Stacking of close-packed layers, with J₁, J₂ and J₃

An infinite stack of close-packed layers has each layer in position A, B or C, unlike the one below. Let σᵢ = +1 if the step to layer i is A→B, B→C or C→A, and −1 otherwise. The energy is the sum over i of w = −J₁σᵢ₋₁σᵢ − J₂σᵢ₋₂σᵢ − J₃σᵢ₋₃σᵢ. Bound the least energy per layer, E₀, over all sequences, for (J₁, J₂, J₃) = (4, −3, 2), (1, −1, 1) and (−1, −1, −1).

Call a layer h if its two neighbours have the same position, and c otherwise. Then σ changes sign exactly at the h layers, so the letters fix every term. A sequence is a walk v → v′ on 4 states, the last two symbols, and w(x) is the cost of appending x. For any function u, u(v′) − u(v) telescopes, so E₀ ≥ min [w + u(v′) − u(v)] over all steps. Any cycle's mean cost is an upper bound, and the best u reaches the minimum mean cycle.

For (4, −3, 2), no step is cheaper than appending c to hh, so E₀ ≥ −4 − 3 − 2 = −9. Let fₖ(v) = min [w + fₖ₋₁(v′)], with f₀ = 0, be the least cost of k steps from v.

v | w(c) | w(h) | f₁ | f₂ | f₃ | f₄
cc | −3 | 3 | −3 | −6 | −9 | −12
ch | −5 | 5 | −5 | −6 | −11 | −12
hc | 1 | −1 | −1 | −6 | −7 | −12
hh | −9 | 9 | −9 | −10 | −15 | −16

Cutting the walk into free pieces of k steps gives E₀ ≥ min fₖ/k = −9, −5, −5, −4. Karp's algorithm finds the cycle (c) = 3C, which gives E₀ ≤ −3, leaving gaps of 50%, 17%, 17%, 8.3%. Gaps are relative to the full range of the energy per layer, from the minimum to the maximum mean cycle, 12. Take u = min [fₖ + 3k] over k = 0 to 4. Then no excess Δ = w + u(v′) − u(v) + 3 is negative:

v | u | Δ(c) | Δ(h)
cc | 0 | 0 | 4
ch | −2 | 0 | 4
hc | 0 | 4 | 0
hh | −6 | 0 | 12

Δ vanishes along cc → cc, which repeats (c), the polytype 3C with layers ABC, so E₀ = −J₁ − J₂ − J₃ = −3. The only other such cycle, (ch) = 4H, shares no state with it, so there is no residual entropy. Now vary J₃ alone. As E₀ is concave, certificates at the crossings and limits (not shown) prove the whole table.

a ground state | E₀ | range
(cch) = 6H | (3J₃ − 7)/3 | J₃ ≤ −2/3
(ch) = 4H | −3 | −2/3 ≤ J₃ ≤ 2
(c) = 3C | −1 − J₃ | J₃ ≥ 2

For (1, −1, 1), no step is cheaper than appending c to hh, so E₀ ≥ −1 − 1 − 1 = −3.

v | w(c) | w(h) | f₁ | f₂ | f₃ | f₄
cc | −1 | 1 | −1 | −2 | −3 | −4
ch | −1 | 1 | −1 | −2 | −3 | −4
hc | 1 | −1 | −1 | −2 | −3 | −4
hh | −3 | 3 | −3 | −4 | −5 | −6

So E₀ ≥ min fₖ/k = −3, −2, −5/3, −3/2. Karp's algorithm finds the cycle (c) = 3C, which gives E₀ ≤ −1, leaving gaps of 50%, 25%, 17%, 13%. Gaps are relative to the full range, 4. Take u = min [fₖ + k] over k = 0 to 4. Then no excess Δ = w + u(v′) − u(v) + 1 is negative:

v | u | Δ(c) | Δ(h)
cc | 0 | 0 | 2
ch | 0 | 0 | 0
hc | 0 | 2 | 0
hh | −2 | 0 | 4

Δ vanishes along cc → cc, which repeats (c), the polytype 3C with layers ABC, so E₀ = −J₁ − J₂ − J₃ = −1. Other cycles, such as (ch) = 4H and (chh) = 9R, have no excess either. In all, 5 steps on 4 states lie on such cycles. The largest eigenvalue of their adjacency matrix is the root 1.3247 of x³ − x − 1, whose logarithm, 0.281, is the residual entropy per layer. Now vary J₃ alone.

a ground state | E₀ | range
(cch) = 6H | (3J₃ − 2)/3 | J₃ ≤ −1/3
(ch) = 4H | −1 | −1/3 ≤ J₃ ≤ 1
(c) = 3C | −J₃ | J₃ ≥ 1

For (−1, −1, −1), no step is cheaper than appending h to cc, so E₀ ≥ −1 − 1 − 1 = −3.

v | w(c) | w(h) | f₁ | f₂ | f₃ | f₄
cc | 3 | −3 | −3 | −4 | −5 | −6
ch | −1 | 1 | −1 | −2 | −3 | −4
hc | 1 | −1 | −1 | −2 | −3 | −4
hh | 1 | −1 | −1 | −2 | −3 | −4

So E₀ ≥ min fₖ/k = −3, −2, −5/3, −3/2. Karp's algorithm finds the cycle (h) = 2H, which gives E₀ ≤ −1, leaving gaps of 50%, 25%, 17%, 13%. Gaps are relative to the full range, 4. Take u = min [fₖ + k] over k = 0 to 4. Then no excess Δ = w + u(v′) − u(v) + 1 is negative:

v | u | Δ(c) | Δ(h)
cc | −2 | 4 | 0
ch | 0 | 0 | 2
hc | 0 | 0 | 0
hh | 0 | 2 | 0

Δ vanishes along hh → hh, which repeats (h), the polytype 2H with layers AB, so E₀ = J₁ − J₂ + J₃ = −1. Other cycles, such as (ch) = 4H and (cch) = 6H, have no excess either. In all, 5 steps on 4 states lie on such cycles. The largest eigenvalue of their adjacency matrix is the root 1.3247 of x³ − x − 1, whose logarithm, 0.281, is the residual entropy per layer. Now vary J₃ alone.

a ground state | E₀ | range
(h) = 2H | J₃ | J₃ ≤ −1
(ch) = 4H | −1 | −1 ≤ J₃ ≤ 1/3
(chh) = 9R | (−2 − 3J₃)/3 | J₃ ≥ 1/3